A lower bound from overlapping impurity models for the cation of calicene in the Hubbard model

The neutral parent is C₈H₆, with the SMILES C1=CC(=C2C=C2)C=C1. Its eight carbons, numbered in that order, have one π orbital each, and the nine bonds are 1–2–3–4–5–6, 7–8, 1–8, 3–7 and 4–6. The Hamiltonian is H = −t Σ hᵢⱼ + U Σ nᵢ↑nᵢ↓, where hᵢⱼ = Σσ (c†ᵢσ cⱼσ + h.c.) hops along a bond. Here t = 1 and U = 2, so energies are in units of t.

We bound E₀, the lowest energy of this finite lattice model with seven π electrons, by writing H as small impurity models plus free electrons.

Bounds are rounded outwards (lower ones down, upper ones up). Gaps and their percentages come from the printed numbers.

The Hückel levels are −2.359, −1.816, −0.677, −0.618, 0.871, 1, 1.618 and 1.980, so seven free electrons leave an open shell, with one in the orbital at −0.618. The best determinant found gives −7.370 and a Lanczos vector of spin 1/2 over 3920 determinants gives E₀ ≤ −7.790. The difference, 0.420, serves as the correlation energy.

Let P be the spin-summed density matrix of free electrons at a temperature τ. For τ = 0.3, the best of seven tried for single atoms, the chemical potential is −0.33 and the occupations, each rounded from its full value, are over 1.99, 1.99, 1.51, 1.44, 0.04, 0.02 and under 0.01 (×2). In P, atom i is tied to just one other orbital, its bath fᵢ ∝ Σ Pᵢⱼcⱼ over j ≠ i. Since 2n↑n↓ = (n − 1)² + (n − 1), we take from H, for each atom, the two-orbital piece (nᵢ − 1)² − vΣσ(c†ᵢσfᵢσ + h.c.) + a(nᵢ − 1) + b(Σσ f†ᵢσfᵢσ − 1), with fᵢ normalized. What remains has no interaction, and the lowest energies of all the parts add up to a lower bound, although the fᵢ overlap. A piece's lowest energy is taken over all electron numbers. Below, fᵢ is row i of 100P, rounded and without its smallest entries, for the first of the equivalent atoms; v, a and b are tuned; and the slack is the piece's mean in the symmetry-averaged trial state less its bound.

atoms | fᵢ ∝ | v | a | b | energy ≥ | slack
1, 8 | 60c₂ + 58c₈ − 10c₄ − 7c₃ − 4c₇ + 3c₅ + 3c₆ | 0.51 | 0.49 | 0.41 | −0.6371 | 0.077
2, 7 | 60c₁ + 52c₃ − 10c₅ − 10c₆ − 10c₇ + 9c₄ − 4c₈ | 0.48 | 0.49 | 0.33 | −0.5868 | 0.091
3 | 52c₂ + 52c₇ + 42c₄ − 7c₁ − 7c₈ − 4c₅ − 4c₆ | 0.4 | 0.38 | 0.3 | −0.4496 | 0.115
4 | 58c₅ + 58c₆ + 42c₃ − 10c₁ − 10c₈ + 9c₂ + 9c₇ | 0.6 | −0.02 | −0.64 | −0.8670 | 0.052
5, 6 | 68c₆ + 58c₄ − 10c₂ − 10c₇ − 4c₃ + 3c₁ + 3c₈ | 0.55 | 0.77 | 0.11 | −0.7852 | 0.037

The 8 pieces add up to at least −5.3348. H's one-body matrix less theirs has eigenvalues e = −1.873, −0.820, −0.659, −0.657 (twice), −0.648, −0.540 and 0.635, and the remainder is Σ e(n − 1) over those orbitals, plus (U/2)(7 − 8) = −1. With 7 electrons Σ e(n − 1) is at least −2.143, so E₀ ≥ −1 − 2.143 − 5.3348 = −8.4778. The 8 pieces' slacks add up to 0.577, which is 84% of the 0.6878 between this and the upper bound.

With P unrounded, τ sets how far the baths reach. A piece can also be a bond with its baths (orthogonalized to it and each other), any one-body terms and tuned shares of U. Each bound is found and verified in about 0.09 s for atoms and 0.6 s for bonds, and gaps are shares of the correlation energy.

τ | neighbours' share of Σ Pᵢⱼ², i ≠ j | E₀ ≥ from 8 atoms | gap | E₀ ≥ from 9 bonds | gap
0.1 | 96% | −8.528 | 176% | −8.062 | 65%
0.2 | 96% | −8.478 | 164% | −8.067 | 66%
0.3 | 96% | −8.470 | 162% | −8.071 | 67%
0.5 | 98% | −8.538 | 178% | −8.088 | 71%
0.7 | 99% | −8.643 | 203% | −8.106 | 75%
1 | 99.7% | −8.744 | 227% | −8.125 | 80%
2 | 99.9% | −8.827 | 247% | −8.145 | 85%

At τ = 0.1, the 10 connected triples with their baths (up to six orbitals, 15 s) give E₀ ≥ −7.857, a gap of 16%. Without baths, the bounds and gaps are −10.295 (596%) for atoms, −9.553 (420%) for bonds, −8.729 (224%) for triples and −8.186 (94%) for connected sets of four. At best, −7.857 ≤ E₀ ≤ −7.790. At other U, the best of those temperatures give:

U | best determinant | E₀ ≤ | τ | E₀ ≥ from atoms | gap | τ | E₀ ≥ from bonds | gap
0.5 | −9.5692 | −9.5958 | 0.1 | −9.7726 | 665% | 0.1 | −9.6446 | 183%
1 | −8.826 | −8.932 | 0.2 | −9.267 | 316% | 0.1 | −9.044 | 106%
4 | −5.023 | −6.177 | 0.3 | −7.541 | 118% | 1 | −6.813 | 55%
8 | −3.271 | −4.606 | 2 | −6.725 | 159% | 1 | −5.519 | 68%